12 repelling beads joined by 16 springs

Classical beads a to l move in three dimensions. Each of the springs ab, ak, bc, bl, cd, cj, ck, de, ef, eh, ej, fg, fi, gh, hi, kl has the energy r²/2, and each of the 66 pairs of beads adds 1/r, r being their distance. Springs can cross. Enclose the lowest energy E₀.

Bounds are rounded outwards (lower ones down, upper ones up), the best c down, and energies in other dimensions up. Unless stated otherwise, gaps come from the printed bounds, and shares of the gap are rounded so that they add up.

For any w > 0, 1/r ≥ m(w) − wr²/2 with m = (3/2)w^(1/3), and equality at w = 1/r³. Giving each pair a weight w leaves Σ m(w) plus a quadratic form in the positions, with the matrix Ω = L − L(w), where L is the springs' graph Laplacian and L(w) that of the weights. So Ω ⪰ 0 proves E₀ ≥ Σ m(w).

Equal weights. The degrees are 2, 3, 4, 2, 4, 3, 2, 3, 2, 2, 3, 2, and det(λ − L) = λ(λ − 1)(λ − 2)³(λ − 3)²(λ − 4)(λ − 6)(λ³ − 9λ² + 20λ − 4). Its lowest nonzero root, 0.22154, must cover the eigenvalue 12w of L(w), so w = 0.01846 (rounded down) and E₀ ≥ 26.16.

Paths. There are 16, 18, 12, 8, 8, 4 pairs at graph distances D = 1, 2, 3, 4, 5, 6. Try w = c/D³. By Cauchy–Schwarz a pair's r² is at most D times the sum of r² along a shortest path, so it loads each spring there by c/D², shared equally among such paths. The loads, divided by c, are
cd cj de ej: 1 + 3/4 + 4/9 + 4/16 + 4/25 + 2/36 = 2.66
bc ck ef eh: 1 + (10/3)/4 + 3/9 + 3/16 + 4/25 + 2/36 = 2.5697
ab ak bl fg fi gh hi kl: 1 + (4/3)/4 + 1/9 + (1/2)/16 + 1/25 + 1/36 = 1.5435
Loads up to 1 keep Ω ⪰ 0, so c ≈ 0.3759. The unrounded c gives m ≈ 1.0826, 0.5413, 0.3609, 0.2706, 0.2165, 0.1804 and E₀ ≥ 36.01. Testing Ω directly allows c = 0.4272, for 37.58.

Free weights. E is convex in the Gram matrix of the beads, so its minimum in 11 dimensions is easy to find, and its unrounded distances give the best w, here rounded down.
pairs | D | r | w | m | r in 3D
ab ak bl fg fi gh hi kl | 1 | 1.167 | 0.628 | 1.28453 | 1.17
bc ck ef eh | 1 | 1.468 | 0.316 | 1.02169 | 1.47
cd cj de ej | 1 | 1.460 | 0.321 | 1.02705 | 1.46
ac cl eg ei | 2 | 2.160 | 0.0992 | 0.69438 | 2.16
al gi | 2 | 1.519 | 0.285 | 0.98713 | 1.52
bd bj df dh dk fj hj jk | 2 | 2.804 | 0.0453 | 0.53472 | 2.80
bk fh | 2 | 1.155 | 0.649 | 1.29869 | 1.15
ce | 2 | 2.648 | 0.0538 | 0.56626 | 2.65
dj | 2 | 1.228 | 0.54 | 1.22149 | 1.22
ad aj dg di dl gj ij jl | 3 | 3.486 | 0.0236 | 0.43026 | 3.35–3.62
be cf ch ek | 3 | 4.040 | 0.0151 | 0.37075 | 4.04
ae cg ci el | 4 | 4.732 | 0.00943 | 0.31690 | 4.74
bf bh fk hk | 4 | 5.410 | 0.00631 | 0.27718 | 5.35–5.47
af ah bg bi fl gk hl ik | 5 | 6.095 | 0.00441 | 0.24598 | 6.10
ag ai gl il | 6 | 6.778 | 0.00321 | 0.22127 | 6.70–6.87
Ω has the diagonal 0.288, 0.652, 2.425, 0.542, 2.425, 0.652, 0.288, 0.652, 0.288, 0.542, 0.652, 0.288, and exact elimination finds only the positive pivots 0.288, 0.171, 0.586, 0.175, 0.418, 0.161, 0.003, 0.004, 0.001, 0.002, 0.003. So E₀ ≥ 42.040. Weights of 14 digits (0.02 s) give 42.0580, and with the best of 150 descents in 3D,
42.0580 ≤ E₀ ≤ 42.0634.

Relative to the upper bound, the gap is 38% with equal weights, 14% with paths, 11% with the best c and 0.013% with free weights. The relaxed optimum spans 6 dimensions (numerically), with Σx² = 76.9, 1.15, 1.15, 0.754, 0.667, 0.667 along its principal axes. The trial has Σx² = 77.0, 3.04, 1.33. Of the gap, from unrounded values, 0.1% is the quadratic form Ω, and the tangents lose 99.9%, led by the rows of ad (93.9%), bf (2.7%) and ag (2.6%). The best energies found in 1D (47.4973) and in 2D (42.8205) obey the same bound.